8 repelling beads joined by 10 springs into a subdivided tetrahedron

Classical beads a to h move in three dimensions. Each of the springs ab, ad, ah, bc, bg, cd, ce, ef, fg, fh has the energy r²/2, and each of the 28 pairs of beads adds 1/r³, r being their distance. Springs can cross. Enclose the lowest energy E₀.

Bounds are rounded outwards (lower ones down, upper ones up), the best c down, and energies in other dimensions up. Gaps come from the printed bounds.

For any w > 0, 1/r³ ≥ m(w) − wr²/2 with m = (5/2)(w/3)^(3/5), and equality at w = 3/r⁵. Giving each pair a weight w leaves Σ m(w) plus a quadratic form in the positions, with the matrix Ω = L − L(w), where L is the springs' graph Laplacian and L(w) that of the weights. So Ω ⪰ 0 proves E₀ ≥ Σ m(w).

Equal weights. The degrees are 3, 3, 3, 2, 2, 3, 2, 2, and det(λ − L) = λ(λ² − 5λ + 5)(λ² − 6λ + 7)(λ³ − 9λ² + 23λ − 16). Its lowest nonzero root, 1.13919, must cover the eigenvalue 8w of L(w), so w = 0.1423 (rounded down) and E₀ ≥ 11.23.

Paths. There are 10, 14, 4 pairs at graph distances D = 1, 2, 3. Try w = c/D⁵. By Cauchy–Schwarz a pair's r² is at most D times the sum of r² along a shortest path, so it loads each spring there by c/D⁴, shared equally among such paths. The loads, divided by c, are
ah ce: 1 + 3/16 + (3/2)/81 = 1.206
ab bc ef fh: 1 + 3/16 + (7/6)/81 = 1.2019
bg: 1 + 3/16 + 1/81 = 1.1998
fg: 1 + 3/16 = 1.1875
ad cd: 1 + 2/16 + (5/3)/81 = 1.1456
Loads up to 1 keep Ω ⪰ 0, so c ≈ 0.8292. The unrounded c gives m ≈ 1.1557, 0.1445, 0.0428 and E₀ ≥ 13.75. Testing Ω directly allows c = 0.8889, for 14.33.

Free weights. E is convex in the Gram matrix of the beads, so its minimum in 7 dimensions is easy to find, and its unrounded distances give the best w, here rounded down.
pairs | D | r | w | m
ab bc | 1 | 1.351 | 0.665 | 1.012419
ad cd | 1 | 1.321 | 0.745 | 1.083830
ah ce | 1 | 1.344 | 0.683 | 1.028773
bg | 1 | 1.330 | 0.72 | 1.061859
ef fh | 1 | 1.347 | 0.675 | 1.021526
fg | 1 | 1.334 | 0.711 | 1.053875
ac | 2 | 1.815 | 0.152 | 0.417612
af cf | 2 | 2.103 | 0.0729 | 0.268722
ag cg | 2 | 2.195 | 0.0588 | 0.236207
bd | 2 | 1.823 | 0.149 | 0.412647
be bh | 2 | 2.052 | 0.0824 | 0.289217
bf | 2 | 1.922 | 0.114 | 0.351407
de dh | 2 | 2.352 | 0.0417 | 0.192198
eg gh | 2 | 2.048 | 0.0831 | 0.290689
eh | 2 | 2.226 | 0.0548 | 0.226431
ae ch | 3 | 2.418 | 0.0362 | 0.176560
df | 3 | 2.754 | 0.0189 | 0.119549
dg | 3 | 2.954 | 0.0133 | 0.096823
Ω has the diagonal 0.587, 0.522, 0.587, 0.245, 0.344, 0.66, 0.272, 0.344, and exact elimination finds only the positive pivots 0.587, 0.331, 0.362, 0.04, 0.003, 0.005, 0.001. So E₀ ≥ 14.9404. Weights of 14 digits (<0.01 s) give 14.947238, and with the best of 150 descents in 3D,
14.947238 ≤ E₀ ≤ 14.947239.

Relative to the upper bound, the gap is 25% with equal weights, 8.0% with paths, 4.1% with the best c and under 0.0001% with free weights. The relaxed optimum spans 3 dimensions (numerically), with Σx² = 6.49, 4.13, 2.83 along its principal axes. The best energies found in 1D (31.1570) and in 2D (16.6016) obey the same bound.